Free energy of a spin-1 Heisenberg cluster of seven sites

Quantum spins a, b, c, d, e, f, g of size 1 have H = ΣJ S·S′ = a·c + a·d + a·e + a·f + a·g + b·c + b·d + b·e + d·e + f·g. With ħ and Boltzmann's constant 1, bound F = −T ln Z at T = 2.

Bounds are rounded outwards (lower ones down, upper ones up), and the gaps between them come from the printed numbers.

There are 3⁷ = 2187 states. With X = S(S + 1) = 2, the means mₙ of Hⁿ over them are m₁ = 0, m₂ = ΣJ²XX′/3 = (10×2²)/3 = 40/3 and, with three triangles, ade, afg and bde, m₃ = (2/3)ΣΠ(JX) − ΣJ³XX′/6 = (2/3)(3×8) − 40/6 = 28/3. Exact integer traces give the next ones as 4448/9, 8380/9, 248024/9, 7100996/81.

Adding angular momenta, c·(a + b) ≥ −3, (a·d + a·e + d·e) ≥ −3, (a·f + a·g + f·g) ≥ −3 and b·(d + e) ≥ −3, so H ≥ −12. Parallel spins give the ceiling 10.

Z/2187 is the mean over the spectrum of φ(x) = exp(−(1/2)x), whose derivatives alternate in sign. A Gauss, Radau or Lobatto rule replaces the spectrum by a few weighted nodes with the same first K moments. It fixes none, one or both of those two ends as nodes, and the others are the roots of an orthogonal polynomial. By Hermite's remainder it overestimates Z if it has a node at −12, and otherwise underestimates it.
K = 2: Radau gives (5/59) φ(−12) + (54/59) φ(10/9) ≈ 34.189 + 0.525, so F ≥ −22.475.
   Radau gives (15/17) φ(−4/3) + (2/17) φ(10) ≈ 1.7186 + 0.0008, so F ≤ −16.464.
K = 3: Lobatto gives 0.038813 φ(−12) + 0.88475 φ(−27/80) + 0.076435 φ(10) ≈ 15.66 + 1.05 + 0.0005, so F ≥ −21.013.
   Gauss, from the roots of 30x² − 21x − 400, gives 0.5477 φ(−3.318) + 0.4523 φ(4.018) ≈ 2.878 + 0.061, so F ≤ −17.536.
K = 4: Radau, from the roots of 3129x² − 8466x − 34747, gives 0.0134765 φ(−12) + 0.65632 φ(−2.2437) + 0.33020 φ(4.9494) ≈ 5.4368 + 2.0152 + 0.0278, so F ≥ −19.405.
   Radau, from the roots of 3585x² + 7950x − 33854, gives 0.37172 φ(−4.3757) + 0.5938 φ(2.158) + 0.03451 φ(10) ≈ 3.314 + 0.202 + 0.0002, so F ≤ −17.895.
K = 5: Lobatto, from the roots of 580479x² + 233634x − 5837197, gives 0.006363 φ(−12) + 0.4822 φ(−3.379) + 0.4853 φ(2.976) + 0.02614 φ(10) ≈ 2.567 + 2.612 + 0.110 + 0.0002, so F ≥ −18.712.
   Gauss, from the roots of x³ − 1.4866x² − 36.026x + 10.488, gives 0.2189 φ(−5.461) + 0.62888 φ(0.2884) + 0.15226 φ(6.660) ≈ 3.358 + 0.544 + 0.005, so F ≤ −18.106.
K = 6: Radau, from the roots of x³ − 4.021x² − 29.17x + 38.63, gives 0.002944 φ(−12) + 0.32002 φ(−4.4604) + 0.5691 φ(1.187) + 0.1079 φ(7.294) ≈ 1.188 + 2.977 + 0.314 + 0.003, so F ≥ −18.381.
   Radau, from the roots of x³ + 2.853x² − 26.40x − 30.49, gives 0.1325 φ(−6.283) + 0.56784 φ(−1.077) + 0.28261 φ(4.507) + 0.017038 φ(10) ≈ 3.066 + 0.973 + 0.030 + 0.0001, so F ≤ −18.187.

Twenty traces took 4 s. Gaps are relative to −T ln 2187 − F, which is 2.85 at the last row's midpoint, and some odd K are skipped.
K | F ≥ | F ≤ | gap
6 | −18.381 | −18.187 | 6.8%
7 | −18.270 | −18.215 | 1.9%
8 | −18.240 | −18.225 | 0.53%
9 | −18.2309 | −18.2277 | 0.11%
10 | −18.22909 | −18.22838 | 0.025%
12 | −18.228566 | −18.228541 | 0.00088%
14 | −18.22854751 | −18.22854689 | 2.2×10⁻⁵%
For the lower bound at K = 6, the bond-by-bond floor −20 gives −19.120, and the floor −9.01 from a certified diagonalization gives −18.280.

The susceptibility has χT = tr M²e^(−H/T)/Z, with M = ΣSᶻ. The same rules bound that trace, on the spectrum weighted by M², and it is divided by the opposite bound on Z. The mean of M² over all states is ΣX/3 = 14/3, that of M²H is (2/9)ΣJXX′ = 80/9, and higher powers of H give 2264/27, 11272/27, 327368/81, 6778520/243. With K = 12:
T | F ≥ | F ≤ | χT ≥ | χT ≤
8 | −62.329 | −62.328 | 3.715 | 3.716
4 | −32.314 | −32.313 | 3.040 | 3.041
2 | −18.229 | −18.228 | 2.237 | 2.238
1 | −12.39 | −12.37 | 1.62 | 1.68
1/2 | −10.92 | −10.25 | 0.33 | 7.52